Pairing of 9 active electrons in levels of a ring: quasi-spin bounds

Above three frozen levels, the model keeps five levels (m=±3, m=±4, m=±5, m=±6, m=±7) at ε = 0, 7, 16, 27, 40 (in model units), with room for 2, 2, 2, 2, 2 time-reversed pairs. Of the 9 electrons, one in m=±7 stays unpaired (seniority 1), and its fixed energy 40 is left out. With p_j pairs in level j, and S₊ = Σ S_j₊ creating a pair in any state,
H = 14 p₂ + 32 p₃ + 54 p₄ + 80 p₅ − G S₊S₋, G = 20.
Bound the lowest energy E in this sector.

After allowing for any numerical error, bounds are rounded outwards (lower ones down, upper ones up), and the terms that go into them to the safe side. Gaps come from the printed numbers, unless stated otherwise.

Blocking leaves Ω = 2, 2, 2, 2, 1 places for 4 pairs. The levels are quasi-spins 1, 1, 1, 1, 1/2, with S_j₊S_j₋ = p_j(Ω_j − p_j + 1). The Fermi sea p = (2, 2, 0, 0, 0) gives E ≤ 28 − 20·(2·1 + 2·1) = −52. The total quasi-spin is ≤ 9/2, so its Casimir gives S₊S₋ ≤ 4·6 = 24 and E ≥ 28 − 20·24 = −452. The state φ that attains 24 fills each level to 4/9, and has energy (4/9)·280 − 480 ≤ −355.5.

Pair vibrations (RPA). Close the lowest two levels, with four pairs and energy 28. Let b = S_j₋/√Ω_j above and S_j₊/√Ω_j below. Then b†b is at most the number of excitations and [b, b†] ≤ 1, so Bogoliubov's sum of squares for true bosons, if stable, still bounds H from below. Give the bosons the coupling 1.6, and bound the other 18.4 of G by the Casimir. The modes solve
2/z + 2/(z − 14) + 2/(32 − z) + 2/(54 − z) + 1/(80 − z) = 1/1.6.
At z = 21.71 the left side is at most 0.092124 + 0.259404 + 0.194364 + 0.061939 + 0.017156 < 1/1.6, so this chemical potential is stable, and the roots below that are ≤ 2.93 and 21.71. Their shifts from the closed levels give the zero-point energy, so E ≥ 28 − (2.93 − 0) − (21.71 − 14) − 18.4·24 ≥ −424.3.

Schur complement. The state φ draws 4 of 9 places without replacement, so its energy variance is (4·5/8)·[14672/9 − (280/9)²] ≤ 1655.81. Orthogonal to φ the quasi-spin is ≤ 7/2, so S₊S₋ ≤ 3·5 and H ≥ 28 − 20·15 = −272. With φ's energy rounded down, the lower root of (−355.56 − E)(−272 − E) = 1655.81 gives E ≥ −372.2.

Two-level pieces. Write H as a sum of four pieces, each with one step of the spectrum and a share of G, so that E is at least the sum of their minima. With q pairs above level k, a piece is tridiagonal in q, for two quasi-spins that Perron–Frobenius makes maximal.
k | piece | quasi-spins | q | lowest ≥
1 | 14 q − 3.6 S₊S₋ | 1, 7/2 | 2 to 4 | −45.49
2 | 18 q − 5.8 S₊S₋ | 2, 5/2 | 0 to 4 | −103.06
3 | 22 q − 6.4 S₊S₋ | 3, 3/2 | 0 to 3 | −128.82
4 | 26 q − 4.2 S₊S₋ | 4, 1/2 | 0 to 1 | −93.01
Piece 1 has diagonal (−22.4, −19.2, −1.6) and off-diagonal −3.6·(√30, √32). Shifted by 45.49, its pivots are 23.1, 9.45, 0.011 > 0.
Piece 3 has diagonal (−76.8, −74, −45.6, 8.4) and off-diagonal −6.4·(6, √48, √30). Shifted by 128.82, its pivots are 52.0, 26.5, 8.96, 0.0064 > 0.
Piece 4 has diagonal (−84, −53.8) and off-diagonal −4.2·(√20). Shifted by 93.01, its pivots are 9.01, 0.054 > 0.
Summing all four, E ≥ −370.4.

Barta. No off-diagonal element of H is positive, so E is at least the least local energy Hψ/ψ of any ψ > 0. With the amplitude Π x_j^p_j on each placement of the 4 pairs, Hψ/ψ = Σ 2ε_j p_j − G[4 + (Σ p_j/x_j)(Σ (Ω_j − p_j) x_j)]. For x = 1, 0.924, 0.828, 0.742, 0.653, the five lowest of the 35 fillings p and the highest are
(0, 0, 1, 2, 1): 220 − 20·(4 + 5.43455·4.676) ≥ −368.24
(0, 0, 2, 2, 0): 172 − 20·(4 + 5.1109·4.501) ≥ −368.09
(0, 0, 2, 1, 1): 198 − 20·(4 + 5.2946·4.59) ≥ −368.05
(2, 2, 0, 0, 0): 28 − 20·(4 + 4.16451·3.793) ≥ −367.92
(2, 0, 2, 0, 0): 64 − 20·(4 + 4.4155·3.985) ≥ −367.92
(2, 0, 0, 1, 1): 134 − 20·(4 + 4.87911·4.246) ≥ −360.34
So E ≥ −368.24.

The projected BCS state (S₁₊ + 0.92 S₂₊ + 0.83 S₃₊ + 0.74 S₄₊ + 0.64 S₅₊)⁴|blocked⟩/4! has a squared norm of about 34.0, the t⁴ coefficient of (1 + t)² (1 + 0.8464 t)² (1 + 0.6889 t)² (1 + 0.5476 t)² (1 + 0.4096 t). It has ⟨p⟩ ≈ 1.08, 0.990, 0.874, 0.750, 0.303 and, from unrounded values, Σ 2ε_j⟨p_j⟩ ≤ 106.5328 and ⟨S₊S₋⟩ ≥ 23.556119, so E ≤ 106.5328 − 20·23.556119 ≤ −364.589. Barta's least and greatest local energies Hψ/ψ for a converged ψ > 0 (35 components, 10 ms) give −364.599 ≤ E ≤ −364.598, with ⟨p⟩ ≈ 1.08, 0.992, 0.877, 0.745, 0.305. That upper bound is a gain of 312.598 on the sea, of which this projected state misses 0.0029%.

The column G = 20 gives the gap from each lower bound above to −364.598, as a share of that gain. The other two use their own gains, and retuned, unrounded bounds.
method | G = 5 | G = 20 | G = 80 | time
Casimir | 178% | 28% | 6.3% | <1 ms
bosons | 101% | 19% | 4.4% | 0.1 s
Schur | 116% | 2.4% | 0.023% | <1 ms
two-level pieces | 32% | 1.9% | 0.10% | 60 ms
Barta | 21% | 1.2% | 0.060% | 20 ms